Bound states of a waveguide dead end with one lead

· · A · · · ·
· · B C · · ·
· · · D E · ·
· · F G · · ↑
H I J K L M N
O · · P Q · ·
· · · · R · ·

The lettered columns are 3, 2, 2, 3, 2, 3 and 3 wide, and the rows, from the top, 3, 3, 3, 2, 3, 2 and 2 high. The arrow continues its row or column to infinity. With hard walls, bound the eigenvalues λₙ of −∇² below the continuum.

Bounds are rounded outwards (lower ones down, upper ones up). Gaps and binding energies come from the printed numbers.

The lead is 3 wide, so the continuum's edge is π²/9 = 1.096623. Cutting off the lead and separating these pieces, with Neumann conditions on all sides that aren't entirely wall, can only lower any level that lies below the edge:

piece | size | hard on | levels/π²
A | 2×3 | left, right, top | too high: (1/2)² + (1/6)² = 5/18
BC, DE | 5×3 | left, right | (1/5)² + 0 = 1/25; too high: (1/5)² + (1/3)² = 34/225
FJ | 2×5 | bottom, top | 0 + (1/5)² = 1/25; too high: 0 + (2/5)² = 4/25
GKP | 3×7 | bottom | 0 + (1/14)² = 1/196; 0 + (3/14)² = 9/196; too high: (1/3)² + (1/14)² = 205/1764
HO | 3×5 | left, bottom, top | (1/6)² + (1/5)² = 61/900; too high: (1/6)² + (2/5)² = 169/900
I | 2×3 | bottom, top | too high: 0 + (1/3)² = 1/9
L | 2×3 | top | 0 + (1/6)² = 1/36; too high: 0 + (1/2)² = 1/4
M | 3×3 | bottom, top | too high: 0 + (1/3)² = 1/9
N | 3×3 | right, bottom | (1/6)² + (1/6)² = 1/18; too high: (1/6)² + (1/2)² = 5/18
QR | 2×4 | right, bottom | (1/4)² + (1/8)² = 5/64; too high: (1/4)² + (3/8)² = 13/64

With nine values below 1/9, at most nine levels lie there. Hard walls around FGJK (5×5, with 2/25) prove at least one.

Cut each lead off. A hard wall at the cut raises the levels. A Robin wall with the coefficient κ = √(t − ε), where t is that lead's threshold, can only lower any level that lies below the energy ε. With ε at the edge, finite elements (Lehmann–Goerisch from below, Ritz from above) bracket the count:

lead kept, in widths | Robin levels ≥ | hard levels ≤ | count | time
0 | 0.4858, 0.8101, 0.9018, 0.9317, 1.084, 1.226 | 0.4860, 0.8123, 0.9108, 1.084, 1.216 | 4 to 5 | 0.7 s
1/2 | 0.4858, 0.8115, 0.9094, 0.9965, 1.084, 1.225 | 0.4860, 0.8119, 0.9103, 1.081, 1.104 | 4 to 5 | 0.7 s
3/2 | 0.4858, 0.8116, 0.9098, 1.021, 1.084, 1.214 | 0.4860, 0.8118, 0.9101, 1.039, 1.085, 1.228 | 5 | 0.7 s

Putting ε at each level gives the lower bounds below, and trial tails that decay at the rate κ give the upper ones. Binding is the edge minus the upper bound.

n | κ | lower | upper | binding/edge | gap/binding
1 | 0.7814 | 0.485893 | 0.485900 | 55.7% | 0.0011%
2 | 0.5336 | 0.811718 | 0.811761 | 26.0% | 0.015%
3 | 0.4319 | 0.909921 | 0.909964 | 17.0% | 0.023%
4 | 0.2607 | 1.02858 | 1.02861 | 6.20% | 0.044%
5 | 0.1103 | 1.08439 | 1.08444 | 1.11% | 0.41%

So exactly five levels lie below the edge. The maps give the trial probabilities in percent (uncertified), with the sign of ψ, or ± where both signs matter.

n = 1, with under 1% in the lead:
 ·  · <1  ·  ·  ·  ·
 ·  · <1 <1  ·  ·  ·
 ·  ·  ·  1 <1  ·  ·
 ·  ·  3 12  ·  ·  ·
<1  1 11 51 10  1 <1
<1  ·  ·  7  3  ·  ·
 ·  ·  ·  · <1  ·  ·

n = 2, with under 1% in the lead:
  ·   ·  <1   ·   ·   ·   ·
  ·   ·  +1  +5   ·   ·   ·
  ·   ·   · +21  +3   ·   ·
  ·   ·  +4 +14   ·   ·   ·
 <1  +1  +7 ±13 −15  −3  <1
 <1   ·   ·  −7  −6   ·   ·
  ·   ·   ·   ·  <1   ·   ·

n = 3, with under 1% in the lead:
  ·   ·  <1   ·   ·   ·   ·
  ·   ·  +3 +19   ·   ·   ·
  ·   ·   · +34  +5   ·   ·
  ·   ·  −2  ±2   ·   ·   ·
 −2  −4 −11  ±6  +6  +2  +1
 <1   ·   ·  +1  +2   ·   ·
  ·   ·   ·   ·  <1   ·   ·

n = 4, with 31% in the lead:
  ·   ·  <1   ·   ·   ·   ·
  ·   ·  <1  <1   ·   ·   ·
  ·   ·   ·  <1  <1   ·   ·
  ·   ·  <1  <1   ·   ·   ·
 +1  +1  +1  ±1  ±1 +17 +46
 <1   ·   ·  −1  <1   ·   ·
  ·   ·   ·   ·  <1   ·   ·

n = 5, with 1% in the lead (rounding makes the sum 98%):
  ·   ·  <1   ·   ·   ·   ·
  ·   ·  +1  +4   ·   ·   ·
  ·   ·   ·  ±1  <1   ·   ·
  ·   ·  <1  −4   ·   ·   ·
+50 +21  +3  ±2  +1  <1  <1
 +9   ·   ·  <1  +1   ·   ·
  ·   ·   ·   ·  <1   ·   ·